Glauber dynamics of the Ising model with mixed couplings on the Shastry–Sutherland lattice

Every site of the Shastry–Sutherland lattice (each site has 4 axial bonds and 1 diagonal bond) has a spin + or −. A configuration's weight has a factor 3/4 per axial bond with equal spins and 4 per diagonal bond with equal spins. At rate 1 each site is redrawn given the rest. Bound the generator's least nonzero decay rate Δ, for all large periodic systems whose sides are multiples of 6 cells.

All bounds and ranges are rounded outwards (lower limits down, upper ones up). The percentage width comes from the printed bounds.

Dobrushin's bound. A one-site difference between two coupled copies heals at rate 1. It spreads to a neighbour no faster than its influence, the total variation by which it changes that neighbour's law. So Δ ≥ 1 − Σ influence. Throughout, outside neighbours are treated as independent, even if shared or adjacent, which only adds cases. A site's law, as one neighbour (the partner) changes, with one row for each value of its odds:
other neighbours | odds +:− without the partner | P(+) if the partner is +, − | influence (decimals rounded up)
axial bond:
axial +++, diagonal + | 27:16 | 81/145, 9/13 | 252/1885
axial +++, diagonal − | 27:256 | 81/1105, 9/73 | 0.0500
axial ++−, diagonal + | 3:1 | 9/13, 4/5 | 7/65
axial ++−, diagonal − | 3:16 | 9/73, 1/5 | 28/365
axial +−−, diagonal + | 16:3 | 4/5, 64/73 | 28/365
axial +−−, diagonal − | 1:3 | 1/5, 4/13 | 7/65
axial −−−, diagonal + | 256:27 | 64/73, 1024/1105 | 0.0500
axial −−−, diagonal − | 16:27 | 4/13, 64/145 | 252/1885
diagonal bond:
axial ++++ | 81:256 | 81/145, 81/1105 | 0.4854
axial +++− | 9:16 | 9/13, 9/73 | 540/949
axial ++−− | 1:1 | 4/5, 1/5 | 3/5
axial +−−− | 16:9 | 64/73, 4/13 | 540/949
axial −−−− | 256:81 | 1024/1105, 64/145 | 0.4854
With the largest influences rounded up, 1 − (4·0.1337 + 1·3/5) is about −0.13, so it fails.

Pairs. Minus the generator is a sum H of projectors hₓ = 1 − (conditional average over site x), which commute unless adjacent, so H² ≥ H + Σ{h,h′} over bonds. Also {h,h′} ≥ −c(h + h′), with c the two sites' maximal correlation given the rest. The largest distinct values:
bond | their odds without each other | joint weights | c²
axial | 27:16, 27:16 | [[729,576], [576,256]] | 145152²/(1305·832·1305·832) = 0.01787
diagonal | 1:1, 1:1 | [[4,1], [1,4]] | 15²/(5·5·5·5) = 9/25
So the largest c on each bond equals the largest influence, and this gains nothing on Dobrushin.

The coefficient of h may depend on the other sites, which h leaves alone. An exact check shows {h,h′} + ah + a′h′ ≥ 0 with these a, listed by the site's odds without its partner, for partner +, −:
axial bond: 27:16 → 0.134, 0.134; 27:256 → 0.052, 0.05; 256:27 → 0.05, 0.052; 3:1 → 0.108, 0.11; 3:16 → 0.077, 0.077; 16:3 → 0.077, 0.077; 16:27 → 0.134, 0.134; 1:3 → 0.11, 0.108
diagonal bond: 81:256 → 0.439, 0.769; 256:81 → 0.769, 0.439; 9:16 → 0.519, 0.694; 16:9 → 0.694, 0.519; 1:1 → 0.601, 0.601
Over its bonds, a site's a add up, for example, to 4·0.134 + 0.439 = 0.975 amid axial ++++, diagonal +; 0.134 + 3·0.108 + 0.519 = 0.977 amid axial +++−, diagonal +; 2·0.11 + 2·0.077 + 0.601 = 0.975 amid axial ++−−, diagonal +; 0.05 + 3·0.077 + 0.694 = 0.975 amid axial +++−, diagonal −; 2·0.077 + 2·0.11 + 0.601 = 0.975 amid axial ++−−, diagonal −; 0.05 + 3·0.077 + 0.694 = 0.975 amid axial +−−−, diagonal +; 0.134 + 3·0.108 + 0.519 = 0.977 amid axial +−−−, diagonal −. The largest possible sum is 0.977, so Δ ≥ 0.023.

Clusters. A semidefinite program shares the products in H² among the bonds and the connected sets of k sites, so that each set's Σb{h,h′} + Σah is ≥ 0 for every boundary. Then Δ ≥ 1 − Σa, summed over the sets that contain a site.
k | shapes | boundary cases | Δ ≥ (each a constant) | Δ ≥ (each a depends on the neighbours) | unknowns in the latter | seconds
2 | 2 | 51 | fails (≈ −0.13) | 0.0262 | 26 | 0.03
3 | 3 | 487 | fails (≈ −0.0082) | 0.0632 | 143 | 0.7
Without the positive products of non-neighbours, k = 3 gives 0.0630.

Upper bound. Δ ≤ ⟨H²⟩/⟨H⟩ for any test function. Take Σεₓuₓ, with u = 1, −1 on +, − and ε changing sign across axial bonds only. With dₓ = hₓuₓ, the ratio is 1 + 2Σ_bonds Re(ε*ε′)⟨dd′⟩/Σ_sites |ε|²⟨d²⟩. Each average lies between its extremes over all boundary conditions of a surrounding patch:
patch | ⟨d²⟩ | ⟨dd′⟩ axial | ⟨dd′⟩ diagonal | Δ ≤
9 sites (0.02 s) | 0.456 to 0.617 | 0.0352 to 0.055 | −0.347 to −0.247 | 0.372
14 sites (0.03 s) | 0.493 to 0.596 | 0.0388 to 0.0526 | −0.34 to −0.255 | 0.312
20 sites (0.7 s) | 0.524 to 0.576 | 0.0426 to 0.0499 | −0.32 to −0.292 | 0.198
Per cell, the last is 1 + (−16·0.0426 − 4·0.292)/(4·0.576). So 0.0632 ≤ Δ ≤ 0.198, a width of 68% of the upper bound.